Ground-state bootstrap of an anharmonic well in a magnetic field

A spinless particle of unit mass and charge moves in ℝ², with ħ = 1, in a uniform field B = 4 across the plane. H = ½(p − A)² + V, with A = ½B(−y, x) and
  V = −0.5x² + x⁴ + y² + 0.25y⁴ + x²y² − 2x³.
Bound the ground energy E₀ on both sides.

Bounds, including those on V and trial energies, are rounded outwards (lower ones down, upper ones up). Widths, growth factors and percentages come from the printed numbers, and keep two significant digits.

Expanded,
  H = 0.5p_x² + 0.5p_y² − 2xp_y + 2yp_x + x⁴ + x²y² + 0.25y⁴ − 2x³ + 1.5x² + 3y².
Means are averaged over the symmetry y → −y with complex conjugation. The equations of motion are
  i[H, x] = p_x + 2y
  i[H, y] = p_y − 2x
  i[H, p_x] = 2p_y − 4x³ − 2xy² + 6x² − 3x
  i[H, p_y] = −2p_x − 2x²y − y³ − 6y
and stationarity gives
  O = y: ⟨p_y⟩ − 2⟨x⟩ = 0
  O = p_x: 2⟨p_y⟩ − 4⟨x³⟩ − 2⟨xy²⟩ + 6⟨x²⟩ − 3⟨x⟩ = 0
  O = xy: ⟨xp_y⟩ + ⟨yp_x⟩ − 2⟨x²⟩ + 2⟨y²⟩ = 0
  O = xp_x: ⟨p_x²⟩ + 2⟨xp_y⟩ + 2⟨yp_x⟩ − 4⟨x⁴⟩ − 2⟨x²y²⟩ + 6⟨x³⟩ − 3⟨x²⟩ = 0
  O = yp_y: ⟨p_y²⟩ − 2⟨xp_y⟩ − 2⟨yp_x⟩ − 2⟨x²y²⟩ − ⟨y⁴⟩ − 6⟨y²⟩ = 0
No operator lowers the ground energy, so ⟨O†[H, O]⟩ ≥ 0:
  O = x − iy: −⟨xp_y⟩ + ⟨yp_x⟩ + 2⟨x²⟩ + 2⟨y²⟩ + 1 ≥ 0
  O = p_x + ip_y: −2⟨p_x²⟩ − 2⟨p_y²⟩ + 4⟨x³p_y⟩ − 2⟨x²yp_x⟩ + 2⟨xy²p_y⟩ − ⟨y³p_x⟩ − 6⟨x²p_y⟩ + 3⟨xp_y⟩ − 6⟨yp_x⟩ + 7⟨x²⟩ + 2.5⟨y²⟩ − 6⟨x⟩ + 4.5 ≥ 0
  O = p_x − ip_y: 2⟨p_x²⟩ + 2⟨p_y²⟩ − 4⟨x³p_y⟩ + 2⟨x²yp_x⟩ − 2⟨xy²p_y⟩ + ⟨y³p_x⟩ + 6⟨x²p_y⟩ − 3⟨xp_y⟩ + 6⟨yp_x⟩ + 7⟨x²⟩ + 2.5⟨y²⟩ − 6⟨x⟩ + 4.5 ≥ 0
  O = p_x − ix: −⟨p_x²⟩ + 2⟨xp_y⟩ − 2⟨yp_x⟩ − 4⟨x⁴⟩ − 2⟨x²y²⟩ + 6⟨x³⟩ + 3⟨x²⟩ + ⟨y²⟩ − 6⟨x⟩ + 2 ≥ 0
  O = p_y − iy: −⟨p_y²⟩ + 2⟨xp_y⟩ − 2⟨yp_x⟩ − 2⟨x²y²⟩ − ⟨y⁴⟩ + ⟨x²⟩ − 4.5⟨y²⟩ + 3.5 ≥ 0
Products of x and p are Weyl-ordered.

The lowest Landau level and V ≥ −2.934, which a sum of squares proves, give E₀ ≥ −0.934. With mixed moments, H equals 0.55 + v†Gv, where the positive pivots of G's Gaussian elimination show that it is a sum of squares:
  v = (p_y, ip_x, y², ixy, x², iy, x, 1), G = [0.5, −0.3066, 0, −0.1802, 0, −1.359, −1, 0; −0.3066, 0.5, 0.2507, 0, 0.5486, 1, 0.0994, −0.4941; 0, 0.2507, 0.25, −0.08823, 0.4354, 0.1335, −0.3963, −0.4163; −0.1802, 0, −0.08823, 0.1292, −0.1944, 0.3963, 0.5426, 0.1748; 0, 0.5486, 0.4354, −0.1944, 1, 0.2936, −1, −0.8077; −1.359, 1, 0.1335, 0.3963, 0.2936, 3.8326, 2.442, −0.2641; −1, 0.0994, −0.3963, 0.5426, −1, 2.442, 3.1154, 0.6387; 0, −0.4941, −0.4163, 0.1748, −0.8077, −0.2641, 0.6387, 0.9084], pivots ≈ 0.50, 0.31, 0.049, 0.025, 0.035, 0.0025, 0.0055, 0.0068
So E₀ ≥ 0.55.

By themselves, squares O†O with O above weight 2 add nothing, since their leading terms can't cancel. They count in the rows that impose both ⟨O†O⟩ ≥ 0 and ⟨O†[H, O]⟩ ≥ 0. The weights are 1 for x and y and 2 for each momentum. The table has the least and greatest ⟨H⟩ that the constraints allow, for all O up to a weight, from exactly checked semidefinite duals. The width between them is relative to E₀ − min V ≈ 3.52.

constraints | free moments | lower | upper | width | seconds
squares only | 16 | 0.559 | none | — | 0.01
both, weight 2 | 12 | 0.559 | 1.90 | 0.38 | 0.02
both, weight 3 | 26 | 0.58592 | 0.639 | 0.015 | 0.08
both, weight 4 | 42 | 0.58682992 | 0.5868315 | 4.5×10⁻⁷ | 0.3

A trial state with 46 oscillator states a mode gives E₀ ≤ 0.58683006. With constraints left out at weight 3, each bound's distance from the opposite end of the best interval, [0.58682992, 0.58683006], grows by the factor in brackets:

restriction | lower | upper
momenta appear in no product | 0.5810 (×6.4) | 1.88 (×25)
no O above weight 2 mixes variables | 0.5847 (×2.3) | 0.74 (×2.9)
⟨O†[H, O]⟩ ≥ 0 only to weight 2, stationarity kept | 0.559 (×31) | 1.90 (×25)
⟨O†O⟩ only to weight 2 | 0.566 (×23) | 1.77 (×23)

With ⟨H⟩ at most the trial state's energy, the constraints bound other means, beside uncertified values.

mean of | certified at weight 3 | an optimum with squares only
L = xp_y − yp_x | [4.042, 4.055] | 4.01
x² + y² | [2.3266, 2.3313] | 2.31
x | [1.4208, 1.4235] | 1.41
x² − y² | [2.0195, 2.0235] | 2.00
(x² + y²)² | [6.633, 6.649] | 6.54

The trial states (x + iy)ᵐ exp(−(x² + y²)/4v) have energies
  m = 0: 0.25/v + 4.5v + 4.75v² ≤ 2.340 at v = 0.2
  m = 1: 0.5/v − 2 + 9v + 14.25v² ≤ 2.857 at v = 0.19
At B = 0, weight 3 and a trial state put the ground energy in [−0.138, −0.121], so the diamagnetic shift is in [0.7078, 0.7249]. Keeping the zero-field state adds B²⟨x² + y²⟩/8 ≈ 4.35, which is 500% above the shift's upper bound. In other fields, at weight 3:

B | E₀ | ⟨xp_y − yp_x⟩
2 | [0.076, 0.160] | [1.72, 1.87]
6 | [1.266, 1.299] | [6.35, 6.49]
8 | [2.047, 2.067] | [8.954, 9.044]